Using the spin of an open shell in a 2-RDM bound: 7 electrons in 6 orbitals of the radical [CH2]N1CC1 with its C1–H5 and C1–H6 bonds stretched to 1.45 Å

The radical C₃H₆N (SMILES [CH2]N1CC1, with its heavy atoms numbered from the left), with its C1–H5 and C1–H6 bonds stretched from 1.07 to 1.45 Å. We keep 7 electrons in 6 atom-centred combinations of ROHF/6-31G orbitals of the doublet, and freeze the other 24. They are 1 = sp(C1→H5), 2 = s(H5), 3 = sp(N), 4 = sp(C1→H6), 5 = s(H6), 6 = p(C1).

H = Σ h_pq E_pq + ½ Σ (pq|rs)(E_pq E_rs − δ_qr E_ps), where E_pq = a_p†a_q + b_p†b_q, and a and b annihilate up and down electrons. Our bounds are for this finite model, defined by these rounded integrals, with h_pq = h_qp, (pq|rs) = (qp|rs) = (rs|pq) and all others zero. Repulsion integrals under 4 were replaced by their mean field. All energies are in millihartree.
h11 = −2883, h22 = −2071, h33 = −2490, h44 = −2883, h55 = −2071, h66 = −2664, h12 = −209, h13 = −7, h14 = −105, h15 = −38, h16 = −5, h23 = −8, h24 = −38, h25 = −27, h26 = −8, h34 = −7, h35 = −8, h36 = 130, h45 = −209, h46 = −5, h56 = −8
(11|11) = 753, (11|22) = 412, (11|33) = 293, (11|44) = 575, (11|55) = 298, (11|66) = 556, (22|22) = 728, (22|33) = 206, (22|44) = 298, (22|55) = 199, (22|66) = 307, (33|33) = 756, (33|44) = 293, (33|55) = 206, (33|66) = 296, (44|44) = 753, (44|55) = 412, (44|66) = 556, (55|55) = 728, (55|66) = 307, (66|66) = 579
(12|12) = 10, (14|14) = 50, (15|15) = 4, (16|16) = 60, (24|24) = 4, (45|45) = 10, (46|46) = 60
(11|12) = −6, (11|13) = −6, (11|14) = 17, (11|15) = 20, (11|45) = −21, (11|46) = −18, (11|56) = 7, (22|14) = 10, (22|15) = 11, (22|24) = −19, (22|26) = −4, (22|45) = −5, (22|46) = −12, (33|12) = −6, (33|13) = −4, (33|14) = −19, (33|15) = 6, (33|16) = −12, (33|23) = 4, (33|24) = 6, (33|34) = −4, (33|35) = 4, (33|36) = −8, (33|45) = −6, (33|46) = −12, (44|12) = −21, (44|14) = 17, (44|16) = −18, (44|24) = 20, (44|26) = 7, (44|34) = −6, (44|45) = −6, (55|12) = −5, (55|14) = 10, (55|15) = −19, (55|16) = −12, (55|24) = 11, (55|56) = −4, (66|12) = −12, (66|15) = 11, (66|16) = 20, (66|24) = 11, (66|26) = 8, (66|45) = −12, (66|46) = 20, (66|56) = 8
(14|15) = −4, (14|16) = −10, (14|24) = −4, (14|46) = −10, (16|46) = 24, (16|56) = 4, (26|46) = 4

How cheaply can we narrow the window on the energy E of the lowest doublet, and how much comes from its spin alone? The variational 2-RDM (two-electron reduced density matrix) lower bound, or bootstrap, is a semidefinite program. Its unknowns are the one- and two-body moments (expectation values), and it minimizes ⟨H⟩ under conditions that the true state meets. The moments that it finds, the minimizer, need not be those of any state. They can be taken real, and averaged over spin rotations. For an open shell, averaging over rotations makes the program smaller but the bound weaker. We start with the sum rules ⟨N⟩ = 7, ⟨E_pq N⟩ = 7⟨E_pq⟩ and ⟨S²⟩ = ¾, and with ⟨O†O⟩ ≥ 0 for every O that removes two electrons (the P condition), adds two (Q) or moves one (G). Our plan from the start is to take the state with Sz = S in place of the average over rotations. In the first step we compare that with some cheap conditions, and then we set a target for the gap. At each later step we try further conditions, going on to larger ones, up to a limit, if none gains much. We shortlist them by their results, and from that list keep the cheapest that meets the target, or else the cheapest that gains at least nine tenths as much as the best.

For orbital 1, say, α1 = a1†a1, β1 = b1†b1, α1′ = 1 − α1, n1 = E11, m1 = 2 − n1, q1 = n1 − 1, and S1 is its spin. A configuration lists the number of electrons in each orbital. The upper bound comes from a trial state, here the lowest doublet eigenvector, at −11196.463. Its main configurations, with their weights rounded down, are 112111 35.9%, 112201 11.7%, 202111 11.7%, 022111 7.7%, 112021 7.7%, 111112 4.2%. Numbers are computed in floating point unless they are called proved. Proved bounds are rounded outwards. Unproved energies and gains can be off by 1 in their last digit, as we round them so that they add up. Working uses the printed numbers, an expectation value given without working uses the unrounded moments, and a 0 may be a small number rounded.

Step 1. P, Q and G give −11204.458, which leaves a gap of 7.995. We show a few of the moments, rounded, in units of 10⁻⁴. We mostly pick ones that differ a lot from the trial state's, or that a test below depends on.
moment | meaning | trial state | minimizer
S1·S6 | spin correlation of sp(C1→H5) and p(C1) | 393 | 569
S2·S6 | spin correlation of s(H5) and p(C1) | −433 | −554
S4·S5 | spin correlation of sp(C1→H6) and s(H6) | −4669 | −4772
S4·S6 | spin correlation of sp(C1→H6) and p(C1) | 393 | 569
S5·S6 | spin correlation of s(H6) and p(C1) | −433 | −554
E41 | an electron from sp(C1→H5) to sp(C1→H6) | 1170 | 1181
E41² | a pair from sp(C1→H5) to sp(C1→H6) | 11 | −148
Against the trial state, the minimizer changes the terms of H that move no electrons by −11.06. Among the others, it saves most on moving an electron from sp(C1→H5) to sp(C1→H6) (−1.23), then a pair from sp(C1→H5) to sp(C1→H6) (−0.79).

To find the numbered tests, we scan thousands of simple inequalities and equations at the minimizer, and pick a few that it breaks, favouring short ones with a large estimated gain.

Erdahl's T1 condition is ⟨O†O + OO†⟩ ≥ 0 for any sum O of products of three annihilators. The three-body terms cancel.
(1) This tests the amplitude for moving an electron from s(H5) to sp(C1→H6) with the T1 operators u = a4a5b6, v = a2a5b6 and w = a4b5a6, writing (u,v) for ⟨u†v + vu†⟩.
(u,u) = ⟨α4α5β6 + α4′α5′β6′⟩ = ⟨1 − α4 − α5 − β6 + α4α5 + α4β6 + α5β6⟩ = 10000 − 5337 − 4716 − 5426 + 94 + 2661 + 2754 = 30
(v,v) = ⟨α2α5β6 + α2′α5′β6′⟩ = ⟨1 − α2 − α5 − β6 + α2α5 + α2β6 + α5β6⟩ = 10000 − 4716 − 4716 − 5426 + 2117 + 2754 + 2754 = 2767
(w,w) = ⟨α4β5α6 + α4′β5′α6′⟩ = ⟨1 − α4 − β5 − α6 + α4β5 + α4α6 + β5α6⟩ = 10000 − 5337 − 4716 − 5426 + 3275 + 3040 + 2754 = 3590
(u,v) = ⟨−a4†a2 + a4†a2α5 + a4†a2β6⟩ = −(−68) + 221 + (−6) = 283
(u,w) = ⟨−a5†b6†b5a6⟩ = −369
(v,w) = 0
For O = 9u − v + w, (O,O) = 81(30) + 2767 + 3590 − 18(283) + 18(−369) − 2(0) = −2949, which is impossible. The trial state gives 1751. Mixing in 2949/4700 ≈ 63% of the trial state would repair it, so alone it can close at most that much of the gap.

T2 is like T1, but for products of a creator followed by two annihilators. T2′ extends T2 by letting each of its two squares add its own single annihilators, on any of the same orbitals, to O. Braces limit O to some orbitals. Doublet or quartet limits O to that spin. We can ask that a few orbitals have a positive reduced density matrix, with only the electron numbers and spins that the other orbitals can complete. Its higher moments are new unknowns, shared with any other condition on those orbitals.
A condition's cost is its number of Lagrange multipliers: one for an equation or inequality, and r(r + 1)/2 for each spin block with r rows, which makes 2034 for P, Q and G. Its least eigenvalue is that of its matrix at the current minimizer, in the moments' units, with a row for each distinct product of operators. Its gain is the rise in the bound when we add it and solve again. A density matrix has a row for each allowed state. Higher moments are chosen to make the least eigenvalue as large as possible, even where kept conditions share them.
Instead of averaging over rotations, we can take the member |ψ⟩ of the multiplet with Sz = S. Its up and down moments are then separate unknowns, the sum rules say that N↑ − 4, N↓ − 3 and S₊ = Σ a_p†b_p annihilate it, and each block has one change in Sz instead of one spin.
To search for good orbitals for a type of condition, we estimate the gains of many choices, solve with up to three of the most promising, and list the best. Other candidates may just take the orbitals of a numbered test. In all we solve with 15 conditions, and list 7.
condition | cost | least eigenvalue | gain
(1) alone | 1 | – | 0.536
T2′ on {1,2} | 81 | 15 | 0.000
T1 on {1,4,5,6} | 220 | −107 | 1.538
T2 on {4,5,6} | 423 | −94 | 0.597
density matrix of {2,4,5,6} | 846 | −3.2 | 3.493
quartet T2 on {1,2,4,5,6} | 1275 | −79 | 3.741
P, Q and G for Sz = S | 5772 | – | 5.436
Taking Sz = S gains most in this table, but we put a low cap on the others' cost. Adding all of T1 instead would gain 6.342 at a cost of 2695. As planned, we take Sz = S from now on, and the gap falls to 2.559. We set a target of 0.3.

Step 2.
moment | meaning | trial state | minimizer
α1 − β1 | spin density of sp(C1→H5) | 642 | 703
α4 − β4 | spin density of sp(C1→H6) | 642 | 703
S1·S4 | spin correlation of sp(C1→H5) and sp(C1→H6) | 56 | 97
S2·S5 | spin correlation of s(H5) and s(H6) | 16 | 63
E41² | a pair from sp(C1→H5) to sp(C1→H6) | 11 | −96

The negative eigenvalues of the whole T1 matrix, over spin orbitals, add up to −776 in those units, with most weight on products of the orbitals 126 (6%), 456 (6%), 124 (5%) and 145 (5%). Those of T2 add up to −3646, led by 2†12 (2%), 5†45 (2%), 1†12 (2%) and 4†45 (2%).

(2) In a doublet, the spins of sp(C1→H6) and s(H6) are correlated equally along every axis, since 3 S4z S5z − S4·S5 has spin 2, which can't couple ½ to ½.
⟨3 S4z S5z − S4·S5⟩ = ⟨½ α4α5 − ½ β4α5 − ½ α4β5 + a4†b5†b4a5 + ½ β4β5⟩ = ½(195) − ½(2952) − ½(3520) + 3120 + ½(30) = −3.5, which is impossible.

Spin-resolved P, Q and G count only the part of O|ψ⟩ whose spin equals its Sz = M ≥ 0. With O′ = [S₊, O] and O″ = [S₊, O′], its squared norm is ⟨O†O⟩ − ⟨O′†O′⟩/(2M + 2) + ⟨O″†O″⟩/(2(2M + 2)(2M + 3)). The quadrupole sum rules say that all two-body operators of spin 2 have zero expectation in a doublet.
We solve with 10 conditions, and list 7.
condition | cost | least eigenvalue | gain
T1 on {1,4,5} | 92 | −11 | 0.068
quadrupole sum rules | 120 | – | 0.250
T2′ on {1,2} | 216 | 11 | 0.000
density matrix of {1,2,4} | 218 | – | 0.247
spin-resolved Q | 786 | −11 | 0.050
spin-resolved P | 786 | −9.5 | 0.082
spin-resolved G | 3294 | −30 | 0.519
We keep spin-resolved G, and the gap falls to 2.040.

Step 3. The unit is now 10⁻⁵.
moment | meaning | trial state | minimizer
α1 − β1 | spin density of sp(C1→H5) | 6415 | 6636
α6 − β6 | spin density of p(C1) | 85934 | 85467
S1·S5 | spin correlation of sp(C1→H5) and s(H6) | −912 | −1220
S2·S5 | spin correlation of s(H5) and s(H6) | 161 | 627
E41² | a pair from sp(C1→H5) to sp(C1→H6) | 107 | −919

The negative eigenvalues of T1 add up to −5430, led by 125 (6%), 245 (6%), 126 (6%) and 456 (6%). Those of T2 add up to −24148, led by 2†45 (3%), 5†12 (3%), 2†12 (2%) and 5†45 (2%).

(3) In a doublet, the spins of sp(C1→H6) and s(H6) are correlated equally along every axis, since S4·S5 − 3 S4z S5z has spin 2, which can't couple ½ to ½.
⟨S4·S5 − 3 S4z S5z⟩ = ⟨−½ α4α5 + ½ β4α5 + ½ α4β5 − a4†b5†b4a5 − ½ β4β5⟩ = −½(1931) + ½(29659) + ½(34979) − 31204 − ½(328) = −14.5, which is impossible.

Three sets in braces give the orbitals for each of O's three factors. A triangle inequality says that the probabilities of an occupation pattern on three spin orbitals and of its opposite have a nonnegative sum.
We solve with 18 conditions, and list 11.
condition | cost | least eigenvalue | gain
quadrupole sum rules | 120 | – | 0.188
T2′ on {1,2} | 216 | 110 | 0.000
density matrix of {1,4,5} | 218 | – | 0.199
T1 on {1,2,4,5} | 620 | −221 | 0.382
spin-resolved Q | 786 | −23 | 0.029
spin-resolved P | 786 | −42 | 0.036
all triangle inequalities | 880 | 30 | 0.000
T2 on {1,3,4,5,6}†{2}{1,2,4} | 1370 | −71 | 0.036
T2′ on {1,4,5} | 1896 | −35 | 0.020
T1 on {1,2,4,5,6} | 2660 | −361 | 1.262
T2 on {1,2,4,5,6}†{2,5}{2,4,5} | 3320 | −76 | 0.030
We keep T1 on {1,2,4,5,6}, and the gap falls to 0.778.

Step 4. The unit is now 10⁻⁴.
moment | meaning | trial state | minimizer
α1 − β1 | spin density of sp(C1→H5) | 642 | 659
α6 − β6 | spin density of p(C1) | 8593 | 8569
S2·S5 | spin correlation of s(H5) and s(H6) | 16 | 27
S2·S6 | spin correlation of s(H5) and p(C1) | −433 | −449
E63 | an electron from sp(N) to p(C1) | −3107 | −3122
Against the trial state, the minimizer changes the terms of H that move no electrons by −1.16. Among the others, it saves most on moving an electron from sp(N) to p(C1) (−0.37).

The negative eigenvalues of T1 add up to −112, led by 126 (7%), 456 (7%), 156 (5%) and 246 (5%). Those of T2 add up to −622, led by 1†12 (3%), 4†45 (3%), 2†12 (3%) and 5†45 (3%).

(4) In a doublet, the spins of sp(C1→H5) and sp(C1→H6) are correlated equally along every axis, since 3 S1z S4z − S1·S4 has spin 2, which can't couple ½ to ½.
⟨3 S1z S4z − S1·S4⟩ = ⟨½ α1α4 − ½ β1α4 − ½ α1β4 + a1†b4†b1a4 + ½ β1β4⟩ = ½(3119) − ½(2745) − ½(2745) + (−46) + ½(2433) = −15, which is impossible.

We solve with 12 conditions, and list 9.
condition | cost | least eigenvalue | gain
quadrupole sum rules | 120 | – | 0.079
T2′ on {1,2} | 216 | 11 | 0.000
T1 on {1,2,4,5} | 620 | 0.41 | 0.000
spin-resolved Q | 786 | −1.8 | 0.019
spin-resolved P | 786 | −0.87 | 0.001
T2′ on {1,2,3} | 1896 | 1.2 | 0.000
T1 on {1,2,3,4,6} | 2660 | −4.9 | 0.050
T2 on {2,3,5,6}†{1,2,4,5}{1,2,4,5} | 8432 | −2.9 | 0.016
all of T1 | 8610 | −8.4 | 0.406
The last addition has cut the gain of T1 on {1,2,4,5} from 0.382 to 0.000. We keep all of T1, and the gap falls to 0.372.

Step 5.
moment | meaning | trial state | minimizer
q2m3 | excess electrons in s(H5) times holes in sp(N) | 10 | 19
α3 − β3 | spin density of sp(N) | 1024 | 1030
α6 − β6 | spin density of p(C1) | 8593 | 8584
S2·S5 | spin correlation of s(H5) and s(H6) | 16 | 21
E63 | an electron from sp(N) to p(C1) | −3107 | −3112

The negative eigenvalues of T2 add up to −100, led by 2†12 (4%), 5†45 (4%), 1†12 (4%) and 4†45 (4%).

We solve with 10 conditions, and list 8.
condition | cost | least eigenvalue | gain
quadrupole sum rules | 120 | – | 0.031
density matrix of {1,2,3} | 218 | – | 0.000
spin-resolved Q | 786 | −0.44 | 0.007
spin-resolved P | 786 | −0.04 | 0.000
T2′ on {1,2,3} | 1896 | 1.3 | 0.000
T2′ on {1,2,4,6} | 9912 | −0.93 | 0.009
T2 on {1,2,3,4,5,6}†{1,2,4,5}{1,2,4,5} | 18888 | −0.47 | 0.002
T2 on {1,2,3,4,5,6}†{1,2,4,5}{1,2,4,5,6} | 45480 | −2.8 | 0.168
We keep T2 on {1,2,3,4,5,6}†{1,2,4,5}{1,2,4,5,6}, and the gap falls to 0.204.

That meets the target. All three spin-resolved conditions and the quadrupole sum rules, in place of our additions, would leave 1.797. Leaving out each addition in turn would lose 0.008, 0.000, 0.045 and 0.168. So all of T1, the costliest that the target can spare, could now be dropped, which would save 8610 and leave a gap of 0.249. For comparison, P, Q and G for Sz = S would leave 0.393 with all of T1 at a cost of 8610, or 0.031 with all of T2′ at a cost of 109632.

For the conditions that we kept, the Lagrange multipliers write H as a constant plus terms with nonnegative expectation values (a sum-of-squares certificate, too long to print). Rounding them and the trial state, checking in exact arithmetic and rounding the result outwards proves −11196.668 ≤ E ≤ −11196.462.
Evaluating the certificate in the trial state shows where the remaining gap is, rounded so as to add up: 0.003 in P, 0.018 in Q, 0.004 in G, 0.057 in spin-resolved G, 0.033 in all of T1 and 0.089 in T2 on {1,2,3,4,5,6}†{1,2,4,5}{1,2,4,5,6}. The other condition has under 0.001.